Testing second-order perturbation theory for a three-term power-law potential in three dimensions

(a) A particle in three dimensions has H = −∇² + V with V = r²/3 + r/10 − 2/r (ħ²/2m = 1). E₀ is its lowest energy. Let C be the energy through second order in P = r²/3 + r/10. First order is too high and the second-order term is negative, which suggests E₀ ≥ C. Prove or refute this.
(b) As in (a), with V = r²/3 + r − 2/r and P = r²/3 + r.

Bounds are rounded outwards (lower ones down, upper ones up), and in the proof C is rounded towards E₀. Gaps and percentages come from the rounded numbers as printed.

(a) The ground state has no node, so work among radial states. Here ∇²ψ = ψ″ + 2ψ′/r, with weight r².

Without P the state is φ = e^(−r), at energy −1. Averaging over the normalized φ², ⟨rⁿ⁺¹⟩/⟨rⁿ⟩ = (n + 3)/2, so ⟨r⟩ = 3/2, ⟨r²⟩ = 3, ⟨r³⟩ = 15/2, ⟨r⁴⟩ = 45/2 and ⟨r⁵⟩ = 315/4. Then the first order is ⟨r²/3 + r/10⟩ = 1 + 3/20 = 23/20. The correction gφ solves −∇²g + 2g′ = −r²/3 − r/10 + 23/20, and matching powers gives g = −r³/18 − 23r²/120. The second order is
  ⟨g(P − 23/20)⟩ = ⟨−r⁵/54 − 5r⁴/72 + 161r³/3600 + 529r²/2400⟩ = −35/24 − 25/16 + 161/480 + 529/800 = −2429/1200
so C = −1 + 23/20 − 2429/1200 = −2249/1200 < −1.874.

For real W(r), integrating ‖ψ′ + Wψ‖² by parts gives H = A†A + U, with A = d/dr + W and U = V + div W − W², where div W = W′ + 2W/r (it is enough to treat ψ that vanish near r = 0). As A†A ≥ 0, E₀ ≥ inf U, and a number lies under U if the difference can be written with no negative term. With W = a, U = r²/3 + r/10 − a² + (2a − 2)/r, and inf U is largest near a = 1.22. For W = 4/3,
  div W = 8/(3r) and W² = 16/9
  U = r²/3 + r/10 − 16/9 + 2/(3r)
  r(U + 7/9) = r³/3 + r²/10 − r + 2/3 = (r − 1)²(r/3 + 2/3) + r²/10 ≥ 0
so E₀ ≥ −7/9 > −0.778. That exceeds C, so the claim is true here.

Upper bound. The mean energy of any trial state is at least E₀. The state ψ = e^(−ar) has ⟨rⁿ⁺¹⟩/⟨rⁿ⟩ = (n + 3)/(2a), and kinetic energy a². So ⟨H⟩ = a² + 1/a² + 3/(20a) − 2a, which has a minimum near a = 1.40, and a = 3/2 gives E₀ ≤ 9/4 + 4/9 + 1/10 − 3 = −37/180 < −0.205.

A more flexible state does better. Take ψ = (1 + 3r/2)φ with φ = e^(−2r), so that ψ′/φ = −3r − 1/2. Averaging over the normalized φ², ⟨rⁿ⁺¹⟩/⟨rⁿ⟩ = (n + 3)/4, so ⟨1/r⟩ = 2, ⟨r⟩ = 3/4, ⟨r²⟩ = 3/4, ⟨r³⟩ = 15/16 and ⟨r⁴⟩ = 45/32. Then
  norm = ⟨9r²/4 + 3r + 1⟩ = 27/16 + 9/4 + 1 = 79/16
  kinetic = ⟨9r² + 3r + 1/4⟩ = 27/4 + 9/4 + 1/4 = 37/4
  potential = ⟨3r⁴/4 + 49r³/40 + 19r²/30 − 22r/5 − 6 − 2/r⟩ = 135/128 + 147/128 + 19/40 − 33/10 − 6 − 4 = −3399/320
and E₀ ≤ (37/4 − 3399/320)/(79/16) = −439/1580 < −0.277.

So −0.778 ≤ E₀ ≤ −0.277, a gap of 27% of the kinetic energy (1.84). Numerically (uncertified) E₀ ≈ −0.2877. On the same scale the lower bound misses it by 27%, and the upper bounds −0.205 and −0.277 by 4.5% and 0.58%. C ≈ −1.8742 lies below the numerical E₀ by 86% of that scale.

(b) Without P the state is φ = e^(−r), at energy −1. Averaging over the normalized φ², ⟨rⁿ⁺¹⟩/⟨rⁿ⟩ = (n + 3)/2, so ⟨r⟩ = 3/2, ⟨r²⟩ = 3, ⟨r³⟩ = 15/2, ⟨r⁴⟩ = 45/2 and ⟨r⁵⟩ = 315/4. Then the first order is ⟨r²/3 + r⟩ = 1 + 3/2 = 5/2. The correction gφ solves −∇²g + 2g′ = −r²/3 − r + 5/2, and matching powers gives g = −r³/18 − 5r²/12. The second order is
  ⟨g(P − 5/2)⟩ = ⟨−r⁵/54 − 7r⁴/36 − 5r³/18 + 25r²/24⟩ = −35/24 − 35/8 − 25/12 + 25/8 = −115/24
so C = −1 + 5/2 − 115/24 = −79/24 < −3.291.

With W = a, U = r²/3 + r − a² + (2a − 2)/r, and inf U is largest near a = 1.39. For W = 3/2,
  div W = 3/r and W² = 9/4
  U = r²/3 + r − 9/4 + 1/r
  rU = r³/3 + r² − 9r/4 + 1 = (r − 3/4)²(r/3 + 15/16) + (9/16)(r − 11/12)² ≥ 0
so E₀ ≥ 0. That exceeds C, so the claim is true here.

Upper bound. The state ψ = e^(−ar) has ⟨rⁿ⁺¹⟩/⟨rⁿ⟩ = (n + 3)/(2a), and kinetic energy a². So ⟨H⟩ = a² + 1/a² + 3/(2a) − 2a, which has a minimum near a = 1.57, and a = 3/2 gives E₀ ≤ 9/4 + 4/9 + 1 − 3 = 25/36 < 0.695.

A more flexible state does better. Take ψ = (1 + 7r/3)φ with φ = e^(−7r/3), so that ψ′/φ = −49r/9. Averaging over the normalized φ², ⟨rⁿ⁺¹⟩/⟨rⁿ⟩ = 3(n + 3)/14, so ⟨1/r⟩ = 7/3, ⟨r⟩ = 9/14, ⟨r²⟩ = 27/49, ⟨r³⟩ = 405/686 and ⟨r⁴⟩ = 3645/4802. Then
  norm = ⟨49r²/9 + 14r/3 + 1⟩ = 3 + 3 + 1 = 7
  kinetic = ⟨2401r²/81⟩ = 49/3
  potential = ⟨49r⁴/27 + 7r³ + 5r² − 89r/9 − 28/3 − 2/r⟩ = 135/98 + 405/98 + 135/49 − 89/14 − 28/3 − 14/3 = −1185/98
and E₀ ≤ (49/3 − 1185/98)/7 = 1247/2058 < 0.606.

So 0.000 ≤ E₀ ≤ 0.606, a gap of 26% of the kinetic energy (2.32). Numerically (uncertified) E₀ ≈ 0.5905. On the same scale the lower bound misses it by 25%, and the upper bounds 0.695 and 0.606 by 4.5% and 0.67%. C ≈ −3.2917 lies below the numerical E₀ by 167% of that scale.